First hole band in a continuum model of twisted bilayer MoTe₂ at 1.5°, with a 20 meV bias

Take a moiré period of 13.4 nm and a mass of 0.6 mₑ, rounded so that a wave p = (h, j), in reciprocal vectors 60° apart, costs 19|p|² = 19(h² + hj + j²) meV. Summing over g = (1, 0), (−1, 1), (0, −1), and with illustrative couplings, one valley's holes see −30 Σ cos(g·r + 145°) + 10 in layer 1 and −30 Σ cos(g·r − 145°) − 10 in layer 2. Tunnelling out of layer 2 multiplies by −13 Σ exp(iq·r), over q = (−1/3, −1/3), (2/3, −1/3), (−1/3, 2/3). Bloch vector k has p = k + G + K in layer 1 and k + G − K in layer 2, with K = (1/3, 1/3). G is any reciprocal vector. With bands E₁(k) ≤ E₂(k) ≤ …, bound the first one's width W and the gap Δ = min E₂ − max E₁, and test whether the band is topological.

Bounds not marked as approximate are rounded outwards (lower ones down, upper ones up), scaled squared distances up and margins down. Percentages and bounds on W and Δ come from the printed numbers.

The potential is at least −91.6 and the tunnelling at most 39 in norm, so H ≥ 19|p|² − 130.6. Using that on the waves beyond a cutoff, in the Schur complement, gives a lower matrix to set against Ritz's. At Γ and ±K, combine each wave with its turns by 120°, which takes (1, 0) to (−1, 1), and by 240°, weighted by 1, ωᵐ and ω²ᵐ, with ω = exp(2πi/3). H conserves this rotation index m, and the waves with |p|² ≤ 1/3 give these small matrices:

k | m | layer: diagonal entry | size of coupling | lowest level ≤ | with more waves
Γ | 0 | 1: 19/3 + 10 − 30 cos 145° ≈ 40.9079; 2: 19/3 − 10 − 30 cos 145° ≈ 20.9079 | 26 | 3.0512 | [−24.5928, −24.5927]
Γ | 1 | 1: 19/3 + 10 − 30 cos 265° ≈ 18.9480; 2: 19/3 − 10 − 30 cos 265° ≈ −1.0520 | 13 | −7.4532 | [−27.4157, −27.4156]
Γ | 2 | 1: 19/3 + 10 − 30 cos 25° ≈ −10.8559; 2: 19/3 − 10 − 30 cos 25° ≈ −30.8559 | 13 | −37.2571 | [−56.0302, −56.0301]
K | 0 | 1: 19/3 + 10 − 30 cos 145° ≈ 40.9079; 2: −10 | 13√3 | −18.5299 | [−56.0568, −56.0567]
K | 1 | 1: 19/3 + 10 − 30 cos 25° ≈ −10.8559 | – | −10.8559 | [−37.0015, −37.0014]
K | 2 | 1: 19/3 + 10 − 30 cos 265° ≈ 18.94801 | – | 18.9481 | [−26.0913, −26.0912]
−K | 0 | 1: 10; 2: 19/3 − 10 − 30 cos 145° ≈ 20.9079 | 13√3 | −7.7138 | [−37.3788, −37.3787]
−K | 1 | 2: 19/3 − 10 − 30 cos 25° ≈ −30.8559 | – | −30.8559 | [−55.9994, −55.9993]
−K | 2 | 2: 19/3 − 10 − 30 cos 265° ≈ −1.05199 | – | −1.0519 | [−25.7531, −25.7530]

In the whole zone |k| ≤ 1/√3, and one lower matrix serves for all levels below −35 if the omitted waves lie higher:

waves | omitted waves at least | upper − lower for E₁ and E₂ at the corners
24 | 19(√(13/3) − 1/√3)² − 130.6 ≈ −88 | no bound
42 | 19(√(19/3) − 1/√3)² − 130.6 ≈ −59 | no bound
72 | 19(√(31/3) − 1/√3)² − 130.6 ≈ 2 | up to about 0.36
108 | 19(√(49/3) − 1/√3)² − 130.6 ≈ 97 | up to about 0.0035
180 | 19(√(76/3) − 1/√3)² − 130.6 ≈ 247 | up to about 5.7×10⁻⁶

The rotations and a mirror with complex conjugation leave 1/6 of the zone, a triangle with corners Γ = (0, 0), K′ = (2/3, −1/3) and K = (1/3, 1/3) (K′ is equivalent to −K). Cut it into cells, and let μ ≤ E₁ be the lower matrix's least eigenvalue. For any point c, μ − 19|k − c|² is concave in k, so its least value at the corners bounds the whole cell. With rounded entries, four triangles give E₁ ≥ −57.2552:

corners | μ there | c | 19 × squared distance to c | least difference
Γ, (1/3, −1/6), (1/6, 1/6) | −56.0302, −56.0195, −56.0386 | (0.17, 0) | 0.5491, 0.5175, 0.5175 | −56.5793
(1/6, 1/6), (1/3, −1/6), K | −56.0386, −56.0195, −56.0568 | (0.33, 0.09) | 0.3807, 1.2357, 1.1407 | −57.2552
(1/3, −1/6), (1/2, 0), K | −56.0195, −56.0284, −56.0568 | (0.33, 0.09) | 1.2357, 0.4123, 1.1407 | −57.2552
(1/3, −1/6), K′, (1/2, 0) | −56.0195, −55.9994, −56.0284 | (0.5, −0.16) | 0.5498, 0.5498, 0.4864 | −56.5693

From above, freeze each cell's lowest state at its centre. Its energy is convex in k, so the corners prove E₁ ≤ −54.7750:

corners | frozen state's energy there
Γ, (1/3, −1/6), (1/6, 1/6) | −55.5026, −55.4957, −55.5072
(1/6, 1/6), (1/3, −1/6), K | −55.8653, −54.7816, −54.8329
(1/3, −1/6), (1/2, 0), K | −54.7750, −55.8535, −54.8392
(1/3, −1/6), K′, (1/2, 0) | −55.4876, −55.4635, −55.4930

E₂ is bounded from below like E₁, after adding to the lower matrix a large multiple of the projector on the centre's lowest state, which has rank one. Conversely, E₁ ≤ −56.05676 at K, E₁ ≥ −55.99931 at K′ and E₂ ≤ −37.37875 at K′, so Δ ≤ 18.62056 and W ≥ 0.05745. The slack is the distance to that, as a share of it. Now bisect the worst cell repeatedly, each half keeping its parent's bound if that is better. Here the corner values and distances aren't rounded.

triangles, at most | min E₁ ≥ | max E₁ ≤ | min E₂ ≥ | W ≤ | slack | time
4 | −57.2257 | −54.7750 | −38.2440 | 2.4507 | 4166% | 0.7 s
16 | −56.3445 | −55.6924 | −37.4134 | 0.6521 | 1035% | 3.2 s
64 | −56.1173 | −55.9225 | −37.3788 | 0.1948 | 239% | 13 s
256 | −56.0580 | −55.9960 | −37.3788 | 0.0620 | 7.9% | 32 s
1024 | −56.05677 | −55.99930 | −37.37876 | 0.05747 | 0.035% | 110 s

So 0.05745 ≤ W ≤ 0.05747 and 18.62054 ≤ Δ ≤ 18.62056 meV. The band is isolated, with Δ/W ≥ 324, and has m = 2, 0 and 1 at Γ, K and −K. Up to sign, their sum is the Chern number modulo 3, so that is a multiple of 3, perhaps zero.

As the tunnelling varies from its 13 meV, these are the lowest state's m and the least margin by which it lies below the next:

tunnelling | Γ | K | −K
2 | 2, by 19 | 0, by 20 | 1, by 19
5 | 2, by 19 | 0, by 19 | 1, by 19
12 | 2, by 19 | 0, by 19 | 1, by 18
30 | 2, by 16 | 0, by 15 | 1, by 11